The saturation field of the spin-(½, 3/2, 3/2) Heisenberg diamond chain

Each cell n ∈ ℤ has spins aₙ, bₙ and cₙ of lengths ½, 3/2 and 3/2 (ħ = 1), and

H = H₀ − h Sᶻ_total, with H₀ = Σₙ [−aₙ·bₙ − aₙ·cₙ − bₙ·aₙ₊₁ − cₙ·aₙ₊₁ + bₙ·cₙ].

Bracket h_sat, the least h at which the polarized state is a ground state.

Upper bounds are rounded up, after adding a tiny safety margin.

The polarized state has ⟨H₀⟩ = −4 × 3/4 + 9/4 = −0.75 per cell. A magnon (one spin lowered by a step) of momentum k costs an eigenvalue of h + T, where the Hermitian matrix T has

T_aa = 6, T_bb = −0.5, T_cc = −0.5, T_ab = −0.5√3 (1 + e^(−ik)), T_ac = −0.5√3 (1 + e^(−ik)), T_bc = 1.5.

With u = cos k, det(h + T) = (h − 2)(h² + 7h − 3u + 3). The largest root in h is the same at every k (a flat band). Below it a magnon lowers the energy, so h_sat ≥ h₁ = 2.

For each spin let ν = s − Sᶻ and β = S⁺/√(2s). Then, summing the quadratic form over sites, H = const + β†(h + T)β + V, with

V = Σₙ [−ν(aₙ)ν(bₙ) − ν(aₙ)ν(cₙ) − ν(bₙ)ν(aₙ₊₁) − ν(cₙ)ν(aₙ₊₁) + ν(bₙ)ν(cₙ) + (h − 0.5) ν(bₙ)(ν(bₙ) − 1)/3 + (h − 0.5) ν(cₙ)(ν(cₙ) − 1)/3].

Magnons attract through ν(aₙ)ν(bₙ), ν(aₙ)ν(cₙ), ν(bₙ)ν(aₙ₊₁) and ν(cₙ)ν(aₙ₊₁), so h₁ might not suffice.

From above, H is the sum of the translates of

K = −a₁·b₁ − a₁·c₁ − b₁·a₂ − c₁·a₂ + b₁·c₁ − h[(1/2) (aᶻ₁ + aᶻ₂) + bᶻ₁ + cᶻ₁],

whose polarized state lies below all its states with 1, 2, 3 and 4 magnons beyond h ≈ 2.00000, 1.500, 1.105 and 0.866 respectively (no larger number needs more than the highest of these), so h_sat ≤ 2.00001.

So 2 ≤ h_sat ≤ 2.00001, which is within 0.00001 of h₁.

With coupling g on bₙ·cₙ, the cluster a₁…c₂ confirms each h₁ as h_sat to 0.00001:

g | h₁ | reached at
0.5 | 0.5 | every k
1.5 | 3.5 | every k
2 | 5 | every k
3 | 8 | every k